Bottom of the lowest band, from local energies, in a rhombohedral lattice with space group R3̄c

A particle in the infinite continuum has H = −∇² + V, where

V = 0.8 C₁ + 0.5 C₂
C₁ = [sin(2x − y) − sin(x − 2y) − sin(x + y)] sin 3z
C₂ = cos(2x + 2z) + cos(2y − 2z) + cos(2x − 2y − 2z)

The coordinates are the phases bᵢ·r of the conventional cell's reciprocal basis, so ∇² = ∂x² + ∂x∂y + ∂y² + 0.1∂z², with energies in units of ħ²b₁²/2m. Reciprocal vectors G = (h, j, l) have integer entries with j + l − h divisible by 3, and |G|² = h² + hj + j² + 0.1l². Bound the least energy E₀, which is measured from V's mean.

Bounds and percentage ranges are rounded outwards (lower limits down, upper ones up). Percentages come from the printed numbers.

Term by term V ≥ −(0.8×3 + 0.5×3) = −3.9, and subdividing the cell proves V ≥ v = −2.52. To improve on E₀ ≥ −2.52, write H = (∇ + ∇S)†·(∇ + ∇S) + ε, with S real and periodic. Here ε = V + ∇²S − |∇S|² is the local energy of exp(−S). The first term is nonnegative and annihilates exp(−S), so min ε ≤ E₀ ≤ max ε (Barta).

Build S from C₁ and C₂. Each symmetrized wave C below has −∇²C = tC, so its coefficient in ∇Cᵢ·∇Cⱼ is that in CᵢCⱼ times (tᵢ + tⱼ − t)/2.

wave | t | size at most
C₁ | 3.9 | 3
C₂ | 4.4 | 3
C₃ = cos(2x − y) + cos(x − 2y) + cos(x + y) | 3 | 3
C₄ = cos 6z | 3.6 | 1
C₅ = cos(2x − 4z) + cos(2y + 4z) + cos(2x − 2y + 4z) | 5.6 | 3
C₆ = [cos(2x − y) + cos(x − 2y) + cos(x + y)] cos 6z | 6.6 | 3
C₇ = cos(3x − 2y − z) − cos(3x − y + z) − cos(2x − 3y − z) + cos(2x + y + z) + cos(x − 3y + z) − cos(x + 2y − z) | 7.1 | 6
C₈ = cos 3x + cos 3y + cos(3x − 3y) | 9 | 3
C₉ = cos(3x − 2y + 5z) − cos(3x − y − 5z) − cos(2x − 3y + 5z) + cos(2x + y − 5z) + cos(x − 3y − 5z) − cos(x + 2y + 5z) | 9.5 | 6
C₁₀ = cos(4x − 2y) + cos(2x − 4y) + cos(2x + 2y) | 12 | 3
C₁₁ = cos(3x + 6z) + cos(3y − 6z) + cos(3x − 3y − 6z) | 12.6 | 3
C₁₂ = cos(3x − 6z) + cos(3y + 6z) + cos(3x − 3y + 6z) | 12.6 | 3
C₁₃ = cos(4x − 3y + z) − cos(4x − y − z) − cos(3x − 4y + z) + cos(3x + y − z) + cos(x − 4y − z) − cos(x + 3y + z) | 13.1 | 6
C₁₄ = cos(4x − 3y − 5z) − cos(4x − y + 5z) − cos(3x − 4y − 5z) + cos(3x + y + 5z) + cos(x − 4y + 5z) − cos(x + 3y − 5z) | 15.5 | 6
C₁₅ = [cos(4x − 2y) + cos(2x − 4y) + cos(2x + 2y)] cos 6z | 15.6 | 3
C₁₆ = cos(4x + 4z) + cos(4y − 4z) + cos(4x − 4y − 4z) | 17.6 | 3

C₁² = 3/4 − (1/2) C₃ − (3/4) C₄ + (1/2) C₆ + (1/2) C₈ − (1/4) C₁₀ − (1/4) C₁₁ − (1/4) C₁₂ + (1/4) C₁₅, so |∇C₁|² = 117/40 − (6/5) C₃ − (63/40) C₄ + (3/10) C₆ − (3/10) C₈ + (21/40) C₁₀ + (3/5) C₁₁ + (3/5) C₁₂ − (39/40) C₁₅
C₁C₂ = −(1/4) C₇ + (1/4) C₉ − (1/4) C₁₃ + (1/4) C₁₄, so ∇C₁·∇C₂ = −(3/20) C₇ − (3/20) C₉ + (3/5) C₁₃ − (9/10) C₁₄
C₂² = 3/2 + C₅ + C₁₀ + (1/2) C₁₆, so |∇C₂|² = 33/5 + (8/5) C₅ − (8/5) C₁₀ − (11/5) C₁₆

For S = s₁C₁ + s₂C₂, ε has mean −2.925 s₁² − 6.6 s₂², and its terms include C₁ times 0.8 − 3.9 s₁ and C₂ times 0.5 − 4.4 s₂.

The coefficients 8/39 and 5/44 would make ∇²S cancel V. Tuned for a term-by-term estimate, S = 0.2 C₁ + 0.11 C₂ gives
ε = −0.19686 + 0.02 C₁ + 0.016 C₂ + 0.048 C₃ + 0.063 C₄ − 0.01936 C₅ − 0.012 C₆ + 0.0066 C₇ + 0.012 C₈ + 0.0066 C₉ − 0.00164 C₁₀ − 0.024 C₁₁ − 0.024 C₁₂ − 0.0264 C₁₃ + 0.0396 C₁₄ + 0.039 C₁₅ + 0.02662 C₁₆.
The waves add up to at most 1.2661 in size, so E₀ ≥ −1.463.

Tuned for the true minimum, S = 0.17 C₁ + 0.099 C₂ gives
ε = −0.1492191 + 0.137 C₁ + 0.0644 C₂ + 0.03468 C₃ + 0.0455175 C₄ − 0.0156816 C₅ − 0.00867 C₆ + 0.005049 C₇ + 0.00867 C₈ + 0.005049 C₉ + 0.0005091 C₁₀ − 0.01734 C₁₁ − 0.01734 C₁₂ − 0.020196 C₁₃ + 0.030294 C₁₄ + 0.0281775 C₁₅ + 0.0215622 C₁₆.
At (0, π, π/2), ε ≈ −0.540, and subdivision proves −0.584 ≤ ε ≤ 0.39 everywhere.

Since min ε is concave in S, it can be maximized numerically, and then proved by subdivision. The listed waves join S in order of their terms' sizes in the last ε above. The shortfall is measured from the upper end of −0.2096 ≤ E₀ ≤ −0.2095, which Ritz's method and a Schur complement give in 540 fully symmetric functions (the ground state is positive, so it has that symmetry).

waves in S | rounded coefficients of C₁, C₂ | E₀ ≥ | relative shortfall | time
C₁ and C₂ | 0.17, 0.099 | −0.575 | 174% | 0.5 s
+ C₁₃, C₁₄ | 0.18, 0.11 | −0.470 | 124% | 2.4 s
+ C₃, C₁₅, C₁₆ | 0.20, 0.11 | −0.382 | 82% | 0.8 s
+ C₄, C₅, C₇, C₁₁, C₁₂ | 0.20, 0.11 | −0.281 | 34% | 0.9 s
+ C₆, C₈, C₉, C₁₀ | 0.20, 0.11 | −0.266 | 27% | 0.97 s

Second-order perturbation theory gives −0.8²×(3/4)/3.9 − 0.5²×(3/2)/4.4 ≈ −0.208304, which is provably too high, by 0.57% to 0.62% of |E₀|.

Scale V by λ, and compare the first row's bound and relative shortfall with those of the Schur complement on the 7 functions of least t, which lowers λV among the rest to a floor proved afresh for each λ. Barta's bounds use the unrounded coefficients.

λ | E₀ at most | floor of λV | rounded coefficients in S | Barta | Schur
0.25 | −0.0130229 | −0.628 | 0.051, 0.028 | −0.0422 (224%) | −0.0130248 (0.015%)
1 | −0.2095 | −2.52 | 0.17, 0.099 | −0.575 (174%) | −0.2122 (1.3%)
4 | −3.28 | −10.1 | 0.44, 0.26 | −4.90 (49%) | −5.78 (76%)
16 | −25.5 | −40.2 | 0.98, 0.59 | −28.4 (11%) | −40.7 (60%)

Barta's bound is the higher only at λ = 4 and 16.